# Anderson's bound from overlapping clusters, with boundary terms: 4 electrons in 5 orbitals of methylborane with its B–H7 bond stretched to 2.40 Å

Methylborane (CH₅B, SMILES CB), with its B–H7 bond stretched from 1.17 to 2.40 Å. Bond lengths in Å: C–B 1.57. We keep 4 electrons in 5 atom-centred combinations of RHF/6-31G orbitals, and freeze the other 12. They are 1 = sp(C→B), 2 = sp(B→C), 3 = sp(B→H7), 4 = s(H7), 5 = p(B). Only the Coulomb integrals (pp|qq) and the larger exchange integrals (pq|pq) are kept, and the mean field of the others is included in h. Off-diagonal elements of h that are smaller than 30 millihartree are dropped.

H = Σ h_pq E_pq + ½ Σ (pq|rs) (E_pq E_rs − δ_qr E_ps), where E_pq = a†_p↑ a_q↑ + a†_p↓ a_q↓. It is defined by these rounded integrals, in units of 10 millihartree, with h_pq = h_qp and (pq|rs) = (qp|rs) = (rs|pq). Any others are zero.
h11 = −145, h22 = −138, h33 = −132, h44 = −111, h55 = −125, h12 = −41, h23 = −6, h34 = −9
(11|11) = 80, (11|22) = 46, (11|33) = 31, (11|44) = 17, (11|55) = 34, (22|22) = 64, (22|33) = 47, (22|44) = 21, (22|55) = 49, (33|33) = 53, (33|44) = 28, (33|55) = 44, (44|44) = 62, (44|55) = 21, (55|55) = 48
(23|23) = 5, (25|25) = 6, (35|35) = 4

Proved bounds are rounded outwards, and the gaps between them come from the printed numbers. Means, estimates and other approximate numbers below are rounded one at a time, so a list of them can miss its exact total in the last digit, and one that shows as zero may just be small. The bounds and gains that are used to compare choices come from unrounded coefficients, so a proof with rounded ones can differ from them. Choices that are combined are tuned again together, so their gains do not simply add.

The aim is to bound the lowest energy E of 4 electrons from below. If H is a sum of terms H_c on small clusters, and each has the lowest level e_c, then every H_c − e_c is a sum of squares, and E ≥ Σ e_c. Let z1 = E_11 − 1 be the excess of electrons in orbital 1, S1 its spin, T12 = E_12 + E_21 a hop and P12 = (E_12² + E_21²)/2 a pair hop, and so on.

## A trial state

For an upper bound use a Gutzwiller state ψ. Start from the determinant with these molecular orbitals, given as unnormalized combinations of orbitals 1 to 5:
two electrons in each of (50, 37, 3, −1, 0) and (0, 1, 18, 50, 0)
Expand it in occupations of the original orbitals, and multiply each term by g_p for every doubly occupied p, with g = (0.75, 1, 1, 0.25, 1).
Summing exactly over its determinants gives ⟨z⟩ ≈ (0.13, −0.14, −0.13, 0.14, −1.00) and E ≤ −419.28.

## Making H short-ranged

Choose a few clusters so that every hop and exchange integral lies in one, preferring those whose couplings are strong and share an orbital: A = {1, 2, 3}, B = {1, 2, 5}, C = {2, 3, 4} and D = {2, 3, 5}. We allow at most four clusters of three orbitals, and stop sooner if an extra one would add little in that respect.
In terms of the z, H has the constant −320.5, the linear terms 23 z1 + 51.5 z2 + 40 z3 + 7 z4 + 42 z5, and the repulsion ½ Σ J_pq z_p z_q, with J_pq = (pp|qq) − ½ (pq|pq) for p ≠ q and J_pp = (pp|pp). An exchange integral also contributes (pq|pq)(P_pq − 2 S_p·S_q). The repulsion reaches beyond the clusters, so split it into a part that fits inside them and a long-ranged part W(z) that is a sum of squares when the charges add up to zero. The more is kept inside, the less is lost with W. Tuned numerically for clusters that share each term equally, and rounded, the part inside is
25.8 z1² + 1.5 z2² + 1.6 z3² + 25.4 z4² + 7.2 z5² + 1.4 z1 z2 − 5.6 z1 z3 + 3.4 z1 z5 − 8.7 z2 z3 − 12.6 z2 z4 − z2 z5 − 2.4 z3 z4 + 1.5 z3 z5
Exact elimination shows that the rest, W, is nonnegative for charges that add up to zero. So W(z − m) ≥ 0 for m = (0.1, −0.1, −0.1, 0.1, −1), which is near ⟨z⟩ and has the same sum as z. Dropping that square leaves W(z) − W(z − m), which has at most a constant and terms that are linear in z. Since Σ z = −1, we can also take a tuned chemical potential μ = −5.4 from every linear term and put it in the constant, which matters because the number of electrons in a cluster is not fixed. Then
H ≥ −335.492 − 5.78 z1 + 6.3 z2 + 1.3 z3 − 12.18 z4 + 10.21 z5 + 25.8 z1² + 1.5 z2² + 1.6 z3² + 25.4 z4² + 7.2 z5² + 1.4 z1 z2 − 5.6 z1 z3 + 3.4 z1 z5 − 8.7 z2 z3 − 12.6 z2 z4 − z2 z5 − 2.4 z3 z4 + 1.5 z3 z5 − 41 T12 − 6 T23 − 10 S2·S3 + 5 P23 − 12 S2·S5 + 6 P25 − 9 T34 − 8 S3·S5 + 4 P35

## Equal shares

Divide each term about equally among the clusters that contain it:
HA = −2.9 z1 + 1.6 z2 + 0.4 z3 + 12.9 z1² + 0.4 z2² + 0.5 z3² + 0.7 z1 z2 − 20.5 T12 − 5.6 z1 z3 − 2.9 z2 z3 − 2 T23 − 3.3 S2·S3 + 1.7 P23
HB = −2.88 z1 + 1.6 z2 + 5.1 z5 + 12.9 z1² + 0.4 z2² + 3.6 z5² + 0.7 z1 z2 − 20.5 T12 + 3.4 z1 z5 − 0.5 z2 z5 − 6 S2·S5 + 3 P25
HC = 1.6 z2 + 0.4 z3 − 12.18 z4 + 0.4 z2² + 0.5 z3² + 25.4 z4² − 2.9 z2 z3 − 2 T23 − 3.3 S2·S3 + 1.7 P23 − 12.6 z2 z4 − 2.4 z3 z4 − 9 T34
HD = 1.5 z2 + 0.5 z3 + 5.11 z5 + 0.3 z2² + 0.6 z3² + 3.6 z5² − 2.9 z2 z3 − 2 T23 − 3.4 S2·S3 + 1.6 P23 − 0.5 z2 z5 − 6 S2·S5 + 3 P25 + 1.5 z3 z5 − 8 S3·S5 + 4 P35

| cluster | lowest level, rounded down, with its three best numbers of electrons |
| --- | --- |
| A | −35.3 with 2 (singlet); −35.54 with 3 (doublet); −34.97 with 4 (singlet) |
| B | −37.33 with 2 (singlet); −35.46 with 3 (doublet); −26.55 with 4 (singlet) |
| C | −10.43 with 2 (singlet); −9.98 with 3 (doublet); −10.41 with 4 (singlet) |
| D | −4.51 with 0 (singlet); −4.5 with 2 (triplet); −4.35 with 3 (quartet) |

So E ≥ −335.492 − 35.54 − 37.33 − 10.43 − 4.51 = −423.302.

## Where the clusters disagree

The bound can be low because we dropped a square, or because the separate ground states of the clusters fail to fit together into one state of all the electrons. To fit, they must at least agree about the orbitals that they share. We compare seven types of operator on those orbitals: charges, squared charges, products of charges, hops, spin couplings, pair hops and hops times charges, by which we mean (z_p + z_q) T_pq. Here are the means in those ground states, for up to three operators of each type, on which they differ most.

| operator | in each cluster | in ψ |
| --- | --- | --- |
| z1 | 0.08 in A, 0.15 in B | 0.13 |
| z2 | −0.08 in A, −0.15 in B, −0.95 in C, −1.00 in D | −0.14 |
| z3 | 0.00 in A, −0.07 in C, −1.00 in D | −0.13 |
| z2² | 0.43 in A, 0.44 in B, 0.95 in C, 1.00 in D | 0.44 |
| z3² | 0.01 in A, 0.23 in C, 1.00 in D | 0.24 |
| z2 z3 | 0.00 in A, 0.03 in C, 1.00 in D | 0.02 |
| T23 | 0.14 in A, 0.41 in C, 0.00 in D | 0.14 |
| (z2 + z3) T23 | −0.01 in A, −0.37 in C, 0.00 in D | −0.02 |
| z2 z5 | 0.15 in B, 1.00 in D | 0.14 |

Adding x times an operator to one cluster and taking it from another leaves the sum unchanged. To first order it raises the bound by x times the difference of the means, so it should be added where its mean is larger. But that holds only until another level of a cluster becomes its lowest, which can be almost at once, as tuning μ tends to leave two levels nearly tied. So the means are only a guide. Even operators that aren't in H can be moved.

Here is the bound when some types of operator may be moved in the best way, with μ and the split of the repulsion tuned again each time (computed, not proved). With exactly equal shares it is about −423.19, and all the types together would give about −419.66. To find which of them matter, add them one at a time, best first. Stop at four, or once all the rest would gain less than 1 millihartree or 8% of the remaining gap to the upper bound. Besides rounding, two things can make a proof fall short of these bounds: its tuning favours small coefficients, and leaves W a safety margin.

Alone: charges, −421.54; squared charges, −421.91; products of charges, −422.82; hops, −422.90; spin couplings, −422.76; pair hops, −423.16; hops times charges, −422.81. Take the charges.

Adding next: squared charges, −421.14; products of charges, −421.46; hops, −420.69; spin couplings, −421.50; pair hops, −421.49; hops times charges, −421.36. Take the hops.

Adding next: squared charges, −420.32; products of charges, −420.40; spin couplings, −420.05; pair hops, −420.45; hops times charges, −420.67. Take the spin couplings.

Adding next: squared charges, −419.86; products of charges, −419.97; pair hops, −419.88; hops times charges, −420.03. Take the squared charges.

## A second bound

Tuned again for that choice, and rounded, the part inside is
23.5 z1² + 7.1 z2² + 5.6 z3² + 30.4 z4² + 3.5 z5² + 4.7 z1 z2 − 6.3 z1 z3 − 3 z1 z5 − 1.2 z2 z3 − 4.4 z2 z4 + 0.7 z2 z5 + 6.7 z3 z4 + 0.7 z3 z5
Exact elimination shows that the new W is also nonnegative for charges that add up to zero. With the same m, and μ = −10.5,
H ≥ −333.363 − 6.36 z1 + 13.82 z2 + 6.31 z3 − 6.35 z4 + 8.64 z5 + 23.5 z1² + 7.1 z2² + 5.6 z3² + 30.4 z4² + 3.5 z5² + 4.7 z1 z2 − 6.3 z1 z3 − 3 z1 z5 − 1.2 z2 z3 − 4.4 z2 z4 + 0.7 z2 z5 + 6.7 z3 z4 + 0.7 z3 z5 − 41 T12 − 6 T23 − 10 S2·S3 + 5 P23 − 12 S2·S5 + 6 P25 − 9 T34 − 8 S3·S5 + 4 P35

Letting the charges, hops, spin couplings and squared charges move, and rounding, gives
HA = −3.1 z1 + 10.4 z2 + 0.8 z3 + 11.7 z1² + 4.9 z2² + 0.2 z3² + 2.4 z1 z2 − 35.3 T12 + 10 S1·S2 − 6.3 z1 z3 − 0.4 z2 z3 − 4.7 T23 − 8.5 S2·S3 + 1.7 P23
HB = −3.26 z1 + 2.3 z2 + 1.2 z5 + 11.8 z1² + 1.8 z2² − 0.3 z5² + 2.3 z1 z2 − 5.7 T12 − 10 S1·S2 − 3 z1 z5 + 0.3 z2 z5 − 6 S2·S5 + 3 P25
HC = 0.5 z2 + 4.2 z3 − 6.35 z4 + 0.1 z2² + 4.5 z3² + 30.4 z4² − 0.4 z2 z3 − 1.2 T23 − 1.4 S2·S3 + 1.7 P23 − 4.4 z2 z4 + 6.7 z3 z4 − 9 T34
HD = 0.62 z2 + 1.31 z3 + 7.44 z5 + 0.3 z2² + 0.9 z3² + 3.8 z5² − 0.4 z2 z3 − 0.1 T23 − 0.1 S2·S3 + 1.6 P23 + 0.4 z2 z5 − 6 S2·S5 + 3 P25 + 0.7 z3 z5 − 8 S3·S5 + 4 P35

| cluster | lowest level, rounded down, with its three best numbers of electrons |
| --- | --- |
| A | −69.5 with 2 (singlet); −69.56 with 3 (doublet); −69.55 with 4 (singlet) |
| B | −3.95 with 1 (doublet); −4 with 2 (triplet); −4 with 3 (quartet) |
| C | −9.57 with 2 (singlet); −9.49 with 3 (doublet); −9.47 with 4 (singlet) |
| D | −3.67 with 0 (singlet); −3.7 with 2 (singlet); −3.77 with 3 (doublet) |

So E ≥ −333.363 − 69.56 − 4 − 9.57 − 3.77 = −420.263.

The lower bound is at most 0.99 below the upper bound. Evaluating each nonnegative part in ψ shows where that slack lies.

| part | slack |
| --- | --- |
| the dropped square W(z − m) | 0.09 |
| cluster A, above its lowest level | 0.17 |
| cluster B, above its lowest level | 0.20 |
| cluster C, above its lowest level | 0.18 |
| cluster D, above its lowest level | 0.35 |

## Result

So, rounding outwards, −420.27 ≤ E ≤ −419.28 is proved for this Hamiltonian. The window is 0.99 wide (about 9.9 millihartree). Diagonalizing in floating point gives E ≈ −419.56, which isn't part of the proof.

# The same method for H₆⁻ as a straight chain with spacings 1.50 and 1.80 Å in turn

H₆⁻, as a straight chain with spacings 1.50 and 1.80 Å in turn. We keep all 7 electrons, in 6 atom-centred combinations of ROHF/STO-6G orbitals of the doublet. They are 1 = s(H1), 2 = s(H2), 3 = s(H3), 4 = s(H4), 5 = s(H5), 6 = s(H6). Only the Coulomb integrals (pp|qq) are kept, and the mean field of the others is included in h. Off-diagonal elements of h that are smaller than 30 millihartree are dropped.

H = Σ h_pq E_pq + ½ Σ (pq|rs) (E_pq E_rs − δ_qr E_ps), where E_pq = a†_p↑ a_q↑ + a†_p↓ a_q↓. It is defined by these rounded integrals, in units of 5 millihartree, with h_pq = h_qp and (pq|rs) = (qp|rs) = (rs|pq). Any others are zero.
h11 = −244, h22 = −289, h33 = −307, h44 = −307, h55 = −289, h66 = −244, h12 = −26, h23 = −18, h34 = −26, h45 = −18, h56 = −26
(11|11) = 159, (11|22) = 67, (11|33) = 32, (11|44) = 22, (11|55) = 16, (11|66) = 13, (22|22) = 161, (22|33) = 59, (22|44) = 32, (22|55) = 21, (22|66) = 16, (33|33) = 161, (33|44) = 68, (33|55) = 32, (33|66) = 22, (44|44) = 161, (44|55) = 59, (44|66) = 32, (55|55) = 161, (55|66) = 67, (66|66) = 159

The aim is to bound the lowest energy E of 7 electrons from below.

## A trial state

For an upper bound use a Gutzwiller state ψ. Start from the determinant with these molecular orbitals, given as unnormalized combinations of orbitals 1 to 6:
two electrons in each of (−7, 10, 50, 50, 10, −7), (50, 31, 5, −4, −1, 1) and (1, −1, −4, 5, 31, 50)
one up electron in (−16, 16, 25, −25, −16, 16)
Expand it in occupations of the original orbitals, and multiply each term by g_p for every doubly occupied p, with g = (0.35, 0.65, 0.5, 0.5, 0.65, 0.35).
Summing exactly over its determinants gives ⟨z⟩ ≈ (0.18, 0.08, 0.24, 0.24, 0.08, 0.18) and E ≤ −1148.56.

## Making H short-ranged

Choose a few clusters so that every hop and exchange integral lies in one, preferring those whose couplings are strong and share an orbital: A = {1, 2, 3}, B = {2, 3, 4}, C = {3, 4, 5} and D = {4, 5, 6}. We allow at most four clusters of three orbitals, and stop sooner if an extra one would add little in that respect.
In terms of the z, H has the constant −1122, the linear terms −14.5 z1 − 13.5 z2 − 13.5 z3 − 13.5 z4 − 13.5 z5 − 14.5 z6, and the repulsion ½ Σ J_pq z_p z_q, with J_pq = (pp|qq). The repulsion reaches beyond the clusters, so split it into a part that fits inside them and a long-ranged part W(z) that is a sum of squares when the charges add up to zero. Tuned numerically for clusters that share each term equally, and rounded, the part inside is
59.3 z1² + 55.9 z2² + 67.2 z3² + 67.1 z4² + 56 z5² + 59.3 z6² + 23.3 z1 z2 + 4 z1 z3 + 25.5 z2 z3 + 4.6 z2 z4 + 42.7 z3 z4 + 4.6 z3 z5 + 25.5 z4 z5 + 4 z4 z6 + 23.3 z5 z6
Exact elimination shows that the rest, W, is nonnegative for charges that add up to zero. So W(z − m) ≥ 0 for m = (0.2, 0.1, 0.2, 0.2, 0.1, 0.2), which is near ⟨z⟩ and has the same sum as z. Dropping that square leaves W(z) − W(z − m), which has at most a constant and terms that are linear in z. Since Σ z = 1, we can also take a tuned chemical potential μ = 60.5 from every linear term and put it in the constant, which matters because the number of electrons in a cluster is not fixed. Then
H ≥ −1075.241 − 48.35 z1 − 42.86 z2 − 47.53 z3 − 47.49 z4 − 42.88 z5 − 48.35 z6 + 59.3 z1² + 55.9 z2² + 67.2 z3² + 67.1 z4² + 56 z5² + 59.3 z6² + 23.3 z1 z2 + 4 z1 z3 + 25.5 z2 z3 + 4.6 z2 z4 + 42.7 z3 z4 + 4.6 z3 z5 + 25.5 z4 z5 + 4 z4 z6 + 23.3 z5 z6 − 26 T12 − 18 T23 − 26 T34 − 18 T45 − 26 T56

## Equal shares

Divide each term about equally among the clusters that contain it:
HA = −48.35 z1 − 21.4 z2 − 15.8 z3 + 59.3 z1² + 27.9 z2² + 22.4 z3² + 23.3 z1 z2 − 26 T12 + 4 z1 z3 + 12.8 z2 z3 − 9 T23
HB = −21.46 z2 − 15.8 z3 − 15.8 z4 + 28 z2² + 22.4 z3² + 22.4 z4² + 12.7 z2 z3 − 9 T23 + 4.6 z2 z4 + 21.4 z3 z4 − 13 T34
HC = −15.93 z3 − 15.8 z4 − 21.4 z5 + 22.4 z3² + 22.4 z4² + 28 z5² + 21.3 z3 z4 − 13 T34 + 4.6 z3 z5 + 12.8 z4 z5 − 9 T45
HD = −15.89 z4 − 21.48 z5 − 48.35 z6 + 22.3 z4² + 28 z5² + 59.3 z6² + 12.7 z4 z5 − 9 T45 + 4 z4 z6 + 23.3 z5 z6 − 26 T56

| cluster | lowest level, rounded down, with its three best numbers of electrons |
| --- | --- |
| A | −32.73 with 3 (doublet); −32.71 with 4 (singlet); −3.38 with 5 (doublet) |
| B | −18.99 with 3 (doublet); −18.97 with 4 (singlet); 6.25 with 5 (doublet) |
| C | −18.97 with 3 (doublet); −18.98 with 4 (singlet); 6.23 with 5 (doublet) |
| D | −32.69 with 3 (doublet); −32.78 with 4 (singlet); −3.6 with 5 (doublet) |

So E ≥ −1075.241 − 32.73 − 18.99 − 18.98 − 32.78 = −1178.721.

## Where the clusters disagree

The bound can be low because we dropped a square, or because the separate ground states of the clusters fail to fit together into one state of all the electrons. Here are the means in those ground states, for up to three operators of each type, on which they differ most.

| operator | in each cluster | in ψ |
| --- | --- | --- |
| z3 | −0.02 in A, −0.01 in B, 0.37 in C | 0.24 |
| z4 | −0.01 in B, 0.07 in C, 0.68 in D | 0.24 |
| z5 | 0.56 in C, 0.01 in D | 0.08 |
| z2² | 0.29 in A, 0.05 in B | 0.30 |
| z3² | 0.04 in A, 0.31 in B, 0.44 in C | 0.35 |
| z4² | 0.28 in B, 0.42 in C, 0.68 in D | 0.35 |
| T23 | 0.41 in A, 0.56 in B | 0.78 |
| S2·S3 | −0.06 in A, −0.13 in B | −0.09 |
| (z2 + z3) T23 | −0.07 in A, 0.02 in B | 0.22 |
| z3 z4 | −0.27 in B, −0.21 in C | −0.08 |
| T34 | 1.72 in B, 1.45 in C | 1.15 |
| S3·S4 | −0.48 in B, −0.27 in C | −0.22 |
| P34 | 0.27 in B, 0.16 in C | 0.07 |
| (z3 + z4) T34 | −0.01 in B, 0.43 in C | 0.46 |
| T45 | 1.19 in C, 1.09 in D | 0.78 |
| S4·S5 | −0.17 in C, −0.11 in D | −0.09 |

Here is the bound when some types of operator may be moved in the best way, with μ and the split of the repulsion tuned again each time (computed, not proved). With exactly equal shares it is about −1178.56, and all the types together would give about −1162.81.

Alone: charges, −1172.86; squared charges, −1178.45; products of charges, −1178.54; hops, −1178.43; spin couplings, −1178.30; pair hops, −1178.50; hops times charges, −1178.50. Take the charges.

Adding next: squared charges, −1164.04; products of charges, −1172.75; hops, −1172.83; spin couplings, −1172.57; pair hops, −1172.83; hops times charges, −1172.54. Take the squared charges.

## A second bound

Tuned again for that choice, and rounded, the part inside is
73 z1² + 69.9 z2² + 63.8 z3² + 63.8 z4² + 69.9 z5² + 73 z6² + 51 z1 z2 + 10 z1 z3 + 31.8 z2 z3 + 4.8 z2 z4 + 34.6 z3 z4 + 4.8 z3 z5 + 31.8 z4 z5 + 10 z4 z6 + 51 z5 z6
Exact elimination shows that the new W is also nonnegative for charges that add up to zero. With the same m, and μ = 65.3,
H ≥ −1067.81 − 62.6 z1 − 57.3 z2 − 51.2 z3 − 51.2 z4 − 57.3 z5 − 62.6 z6 + 73 z1² + 69.9 z2² + 63.8 z3² + 63.8 z4² + 69.9 z5² + 73 z6² + 51 z1 z2 + 10 z1 z3 + 31.8 z2 z3 + 4.8 z2 z4 + 34.6 z3 z4 + 4.8 z3 z5 + 31.8 z4 z5 + 10 z4 z6 + 51 z5 z6 − 26 T12 − 18 T23 − 26 T34 − 18 T45 − 26 T56

Letting the charges and squared charges move, and rounding, gives
HA = −62.6 z1 − 50.7 z2 − 7.6 z3 + 73 z1² + 57.7 z2² + 12.6 z3² + 51 z1 z2 − 26 T12 + 10 z1 z3 + 15.9 z2 z3 − 9 T23
HB = −6.6 z2 − 27.9 z3 − 15.8 z4 + 12.2 z2² + 33.4 z3² + 17.8 z4² + 15.9 z2 z3 − 9 T23 + 4.8 z2 z4 + 17.3 z3 z4 − 13 T34
HC = −15.7 z3 − 27.9 z4 − 6.6 z5 + 17.8 z3² + 33.4 z4² + 12.2 z5² + 17.3 z3 z4 − 13 T34 + 4.8 z3 z5 + 15.9 z4 z5 − 9 T45
HD = −7.5 z4 − 50.7 z5 − 62.6 z6 + 12.6 z4² + 57.7 z5² + 73 z6² + 15.9 z4 z5 − 9 T45 + 10 z4 z6 + 51 z5 z6 − 26 T56

| cluster | lowest level, rounded down, with its three best numbers of electrons |
| --- | --- |
| A | −6.33 with 2 (singlet); −29.05 with 3 (doublet); −29.08 with 4 (singlet) |
| B | −1.35 with 2 (singlet); −19.12 with 3 (doublet); −19.1 with 4 (singlet) |
| C | −1.39 with 2 (singlet); −19.12 with 3 (doublet); −19.06 with 4 (singlet) |
| D | −6.43 with 2 (singlet); −29.07 with 3 (doublet); −29.02 with 4 (singlet) |

So E ≥ −1067.81 − 29.08 − 19.12 − 19.12 − 29.07 = −1164.2.

The lower bound is at most 15.64 below the upper bound.

| part | slack |
| --- | --- |
| the dropped square W(z − m) | 0.53 |
| cluster A, above its lowest level | 1.81 |
| cluster B, above its lowest level | 5.73 |
| cluster C, above its lowest level | 5.75 |
| cluster D, above its lowest level | 1.82 |

## Result

So −1164.20 ≤ E ≤ −1148.56 is proved for this Hamiltonian. The window is 15.64 wide (about 78 millihartree). Diagonalizing in floating point gives E ≈ −1150.37, which isn't part of the proof.

# The same method for 8 electrons in 7 orbitals of borinic acid with its B–O bond stretched to 3.35 Å

Borinic acid (BH₃O, SMILES BO), with its B–O bond stretched from 1.33 to 3.35 Å. Bond lengths in Å: B–H3 1.17. We keep 8 electrons in 7 atom-centred combinations of RHF/6-31G orbitals, and freeze the other 8. They are 1 = sp(O), 2 = sp(B→H3), 3 = s(H3), 4 = sp(B→O), 5 = p(O→B), 6 = pz(O), 7 = pz(B). Only the Coulomb integrals (pp|qq) and the larger exchange integrals (pq|pq) are kept, and the mean field of the others is included in h. Off-diagonal elements of h that are smaller than 40 millihartree are dropped.

H = Σ h_pq E_pq + ½ Σ (pq|rs) (E_pq E_rs − δ_qr E_ps), where E_pq = a†_p↑ a_q↑ + a†_p↓ a_q↓. It is defined by these rounded integrals, in units of 5 millihartree, with h_pq = h_qp and (pq|rs) = (qp|rs) = (rs|pq). Any others are zero.
h11 = −870, h22 = −396, h33 = −365, h44 = −404, h55 = −753, h66 = −764, h77 = −371, h14 = −8, h15 = −13, h23 = −78, h24 = −11, h45 = −8
(11|11) = 172, (11|22) = 31, (11|33) = 27, (11|44) = 38, (11|55) = 140, (11|66) = 145, (11|77) = 31, (22|22) = 129, (22|33) = 93, (22|44) = 94, (22|55) = 33, (22|66) = 30, (22|77) = 98, (33|33) = 173, (33|44) = 64, (33|55) = 27, (33|66) = 26, (33|77) = 68, (44|44) = 100, (44|55) = 40, (44|66) = 37, (44|77) = 86, (55|55) = 146, (55|66) = 134, (55|77) = 33, (66|66) = 152, (66|77) = 31, (77|77) = 96
(15|15) = 23, (16|16) = 24, (24|24) = 11, (27|27) = 13, (47|47) = 6, (56|56) = 8

The aim is to bound the lowest energy E of 8 electrons from below.

## A trial state

For an upper bound use a Gutzwiller state ψ. Start from the determinant with these molecular orbitals, given as unnormalized combinations of orbitals 1 to 7:
two electrons in each of (20, 0, 0, −1, 0, 0, 0), (0, 17, 20, 2, −1, 0, 0), (0, 0, −1, 10, 20, 0, 0) and (0, 0, 0, 0, 0, 1, 0)
Expand it in occupations of the original orbitals, and multiply each term by g_p for every doubly occupied p, with g = (0.7, 1, 0.7, 0.2, 0.25, 0.7, 0.7).
Summing exactly over its determinants gives ⟨z⟩ ≈ (1.00, 0.01, −0.01, −0.11, 0.11, 1.00, −1.00) and E ≤ −3224.46.

## Making H short-ranged

Choose a few clusters so that every hop and exchange integral lies in one, preferring those whose couplings are strong and share an orbital: A = {1, 4, 5}, B = {1, 5, 6}, C = {2, 3, 4}, D = {2, 3, 7} and F = {2, 4, 7}. We allow at most five clusters of three orbitals, and stop sooner if an extra one would add little in that respect.
In terms of the z, H has the constant −2659.5, the linear terms −395.5 z1 + 35.5 z2 + 26.5 z3 − 3.5 z4 − 288.5 z5 − 301 z6 + 14.5 z7, and the repulsion ½ Σ J_pq z_p z_q, with J_pq = (pp|qq) − ½ (pq|pq) for p ≠ q and J_pp = (pp|pp). An exchange integral also contributes (pq|pq)(P_pq − 2 S_p·S_q). The repulsion reaches beyond the clusters, so split it into a part that fits inside them and a long-ranged part W(z) that is a sum of squares when the charges add up to zero. Tuned numerically for clusters that share each term equally, and rounded, the part inside is
20.3 z1² + 9.6 z2² + 52.8 z3² + 2.9 z4² + 23.1 z5² − 1.4 z6² + 5.3 z7² + 2.3 z1 z4 + 23.4 z1 z5 − 5.4 z1 z6 + 5.6 z2 z3 − 6.1 z2 z4 − 5.4 z2 z7 − 11.8 z3 z4 − 8.1 z3 z7 − 7.3 z4 z5 − 2 z4 z7 + 12.2 z5 z6
Exact elimination shows that the rest, W, is nonnegative for charges that add up to zero. So W(z − m) ≥ 0 for m = (1, 0, 0, −0.1, 0.1, 1, −1), which is near ⟨z⟩ and has the same sum as z. Dropping that square leaves W(z) − W(z − m), which has at most a constant and terms that are linear in z. Since Σ z = 1, we can also take a tuned chemical potential μ = −20.7 from every linear term and put it in the constant, which matters because the number of electrons in a cluster is not fixed. Then
H ≥ −2963.117 − 129.06 z1 + 14.14 z2 + 19.22 z3 + 0.21 z4 − 72.65 z5 − 10.02 z6 + 6.6 z7 + 20.3 z1² + 9.6 z2² + 52.8 z3² + 2.9 z4² + 23.1 z5² − 1.4 z6² + 5.3 z7² + 2.3 z1 z4 + 23.4 z1 z5 − 5.4 z1 z6 + 5.6 z2 z3 − 6.1 z2 z4 − 5.4 z2 z7 − 11.8 z3 z4 − 8.1 z3 z7 − 7.3 z4 z5 − 2 z4 z7 + 12.2 z5 z6 − 8 T14 − 13 T15 − 46 S1·S5 + 23 P15 − 48 S1·S6 + 24 P16 − 78 T23 − 11 T24 − 22 S2·S4 + 11 P24 − 26 S2·S7 + 13 P27 − 8 T45 − 12 S4·S7 + 6 P47 − 16 S5·S6 + 8 P56

## Equal shares

Divide each term about equally among the clusters that contain it:
HA = −64.5 z1 + 0.1 z4 − 36.3 z5 + 10.2 z1² + z4² + 11.6 z5² + 2.3 z1 z4 − 8 T14 + 11.7 z1 z5 − 6.5 T15 − 23 S1·S5 + 11.5 P15 − 7.3 z4 z5 − 8 T45
HB = −64.56 z1 − 36.35 z5 − 10.02 z6 + 10.1 z1² + 11.5 z5² − 1.4 z6² + 11.7 z1 z5 − 6.5 T15 − 23 S1·S5 + 11.5 P15 − 5.4 z1 z6 − 48 S1·S6 + 24 P16 + 12.2 z5 z6 − 16 S5·S6 + 8 P56
HC = 4.7 z2 + 9.6 z3 + 0.1 z4 + 3.2 z2² + 26.4 z3² + z4² + 2.8 z2 z3 − 39 T23 − 3 z2 z4 − 5.5 T24 − 11 S2·S4 + 5.5 P24 − 11.8 z3 z4
HD = 4.7 z2 + 9.62 z3 + 3.3 z7 + 3.2 z2² + 26.4 z3² + 2.6 z7² + 2.8 z2 z3 − 39 T23 − 2.7 z2 z7 − 13 S2·S7 + 6.5 P27 − 8.1 z3 z7
HF = 4.74 z2 + 0.01 z4 + 3.3 z7 + 3.2 z2² + 0.9 z4² + 2.7 z7² − 3.1 z2 z4 − 5.5 T24 − 11 S2·S4 + 5.5 P24 − 2.7 z2 z7 − 13 S2·S7 + 6.5 P27 − 2 z4 z7 − 12 S4·S7 + 6 P47

| cluster | lowest level, rounded down, with its three best numbers of electrons |
| --- | --- |
| A | −71.27 with 4 (singlet); −71.23 with 5 (doublet); −71.2 with 6 (singlet) |
| B | −72.27 with 4 (singlet); −72.16 with 5 (doublet); −72.23 with 6 (singlet) |
| C | −66.64 with 2 (singlet); −66.57 with 3 (doublet); −65.39 with 4 (singlet) |
| D | −67.03 with 2 (singlet); −66.11 with 3 (doublet); −59.92 with 4 (singlet) |
| F | −9.05 with 0 (singlet); −9.06 with 2 (triplet); −9 with 3 (quartet) |

So E ≥ −2963.117 − 71.27 − 72.27 − 66.64 − 67.03 − 9.06 = −3249.387.

## Where the clusters disagree

The bound can be low because we dropped a square, or because the separate ground states of the clusters fail to fit together into one state of all the electrons. Here are the means in those ground states, for up to three operators of each type, on which they differ most.

| operator | in each cluster | in ψ |
| --- | --- | --- |
| z2 | 0.11 in C, 0.09 in D, −0.60 in F | 0.01 |
| z4 | −0.63 in A, −0.98 in C, −0.40 in F | −0.11 |
| z7 | −1.00 in D, 0.00 in F | −1.00 |
| z4² | 0.65 in A, 0.98 in C, 0.40 in F | 0.12 |
| z5² | 0.67 in A, 1.00 in B | 0.12 |
| z7² | 1.00 in D, 0.00 in F | 1.00 |
| z1 z5 | 0.63 in A, 0.82 in B | 0.11 |
| T15 | −0.16 in A, 0.06 in B | 0.07 |
| P15 | 0.00 in A, 0.09 in B | 0.00 |
| (z1 + z5) T15 | −0.14 in A, 0.00 in B | 0.06 |
| T23 | 1.93 in C, 1.96 in D | 1.96 |
| z2 z4 | −0.13 in C, 0.00 in F | 0.00 |
| T24 | 0.31 in C, 0.98 in F | 0.14 |
| (z2 + z4) T24 | −0.18 in C, −0.98 in F | −0.04 |
| z2 z7 | −0.10 in D, 0.00 in F | −0.01 |
| S2·S7 | 0.00 in D, 0.10 in F | 0.00 |
| P27 | −0.03 in D, 0.00 in F | 0.00 |

Here is the bound when some types of operator may be moved in the best way, with μ and the split of the repulsion tuned again each time (computed, not proved). With exactly equal shares it is about −3249.07, and all the types together would give about −3230.99.

Alone: charges, −3235.58; squared charges, −3241.12; products of charges, −3239.79; hops, −3247.00; spin couplings, −3248.03; pair hops, −3248.88; hops times charges, −3246.39. Take the charges.

Adding next: squared charges, −3233.72; products of charges, −3234.55; hops, −3233.64; spin couplings, −3234.74; pair hops, −3235.00; hops times charges, −3235.08. Take the hops.

Adding next: squared charges, −3232.86; products of charges, −3233.51; spin couplings, −3232.59; pair hops, −3233.48; hops times charges, −3233.39. Take the spin couplings.

Adding next: squared charges, −3231.55; products of charges, −3232.27; pair hops, −3232.10; hops times charges, −3232.35. Take the squared charges.

## A second bound

Tuned again for that choice, and rounded, the part inside is
47.6 z1² + 8.7 z2² + 38.2 z3² + 15.2 z4² + 36.6 z5² + 59.2 z6² + 17.5 z7² − 9.9 z1 z4 + 61.4 z1 z5 + 88.4 z1 z6 − 10.7 z2 z3 + 12.4 z2 z4 + 12.7 z2 z7 − 4.4 z3 z4 − 5 z3 z7 − 14.9 z4 z5 + 25.5 z4 z7 + 85 z5 z6
Exact elimination shows that the new W is also nonnegative for charges that add up to zero. With the same m, and μ = −20.4,
H ≥ −2753.533 − 282.78 z1 + 33.79 z2 + 22.76 z3 + 42.83 z4 − 187.21 z5 − 232.6 z6 + 33.45 z7 + 47.6 z1² + 8.7 z2² + 38.2 z3² + 15.2 z4² + 36.6 z5² + 59.2 z6² + 17.5 z7² − 9.9 z1 z4 + 61.4 z1 z5 + 88.4 z1 z6 − 10.7 z2 z3 + 12.4 z2 z4 + 12.7 z2 z7 − 4.4 z3 z4 − 5 z3 z7 − 14.9 z4 z5 + 25.5 z4 z7 + 85 z5 z6 − 8 T14 − 13 T15 − 46 S1·S5 + 23 P15 − 48 S1·S6 + 24 P16 − 78 T23 − 11 T24 − 22 S2·S4 + 11 P24 − 26 S2·S7 + 13 P27 − 8 T45 − 12 S4·S7 + 6 P47 − 16 S5·S6 + 8 P56

Letting the charges, hops, spin couplings and squared charges move, and rounding, gives
HA = −139.9 z1 + 16.5 z4 − 70.1 z5 + 23.8 z1² + 3 z4² + 35.2 z5² − 9.9 z1 z4 − 8 T14 + 30.7 z1 z5 − 13 T15 − 23 S1·S5 + 11.5 P15 − 14.9 z4 z5 − 8 T45
HB = −142.88 z1 − 117.11 z5 − 232.6 z6 + 23.8 z1² + 1.4 z5² + 59.2 z6² + 30.7 z1 z5 − 23 S1·S5 + 11.5 P15 + 88.4 z1 z6 − 48 S1·S6 + 24 P16 + 85 z5 z6 − 16 S5·S6 + 8 P56
HC = 7 z2 + 8.3 z3 + 0.6 z4 + 5.5 z2² + 4.8 z3² + 1.1 z4² − 5.3 z2 z3 − 44.9 T23 + 23.8 S2·S3 + 6.2 z2 z4 − 9.6 T24 − 20.8 S2·S4 + 5.5 P24 − 4.4 z3 z4
HD = 20 z2 + 14.46 z3 + 2.1 z7 + 2.9 z2² + 33.4 z3² + 0.8 z7² − 5.4 z2 z3 − 33.1 T23 − 23.8 S2·S3 + 6.3 z2 z7 − 26.2 S2·S7 + 6.5 P27 − 5 z3 z7
HF = 6.79 z2 + 25.73 z4 + 31.35 z7 + 0.3 z2² + 11.1 z4² + 16.7 z7² + 6.2 z2 z4 − 1.4 T24 − 1.2 S2·S4 + 5.5 P24 + 6.4 z2 z7 + 0.2 S2·S7 + 6.5 P27 + 25.5 z4 z7 − 12 S4·S7 + 6 P47

| cluster | lowest level, rounded down, with its three best numbers of electrons |
| --- | --- |
| A | −125.57 with 4 (singlet); −124.01 with 5 (doublet); −125.6 with 6 (singlet) |
| B | −204.1 with 4 (singlet); −204.11 with 5 (doublet); −204.09 with 6 (singlet) |
| C | −94.38 with 2 (singlet); −94.33 with 3 (doublet); −92.58 with 4 (singlet) |
| D | −39.24 with 2 (singlet); −39.29 with 3 (doublet); −36.19 with 4 (singlet) |
| F | −14.92 with 1 (doublet); −15.01 with 2 (singlet); −14.99 with 3 (doublet) |

So E ≥ −2753.533 − 125.6 − 204.11 − 94.38 − 39.29 − 15.01 = −3231.923.

The lower bound is at most 7.47 below the upper bound.

| part | slack |
| --- | --- |
| the dropped square W(z − m) | 2.08 |
| cluster A, above its lowest level | 2.03 |
| cluster B, above its lowest level | 0.05 |
| cluster C, above its lowest level | 1.13 |
| cluster D, above its lowest level | 0.60 |
| cluster F, above its lowest level | 1.56 |
| rounding of the total and of the rows above | 0.02 |

## Result

So, rounding outwards, −3231.93 ≤ E ≤ −3224.46 is proved for this Hamiltonian. The window is 7.47 wide (about 37 millihartree). Diagonalizing in floating point gives E ≈ −3226.49, which isn't part of the proof.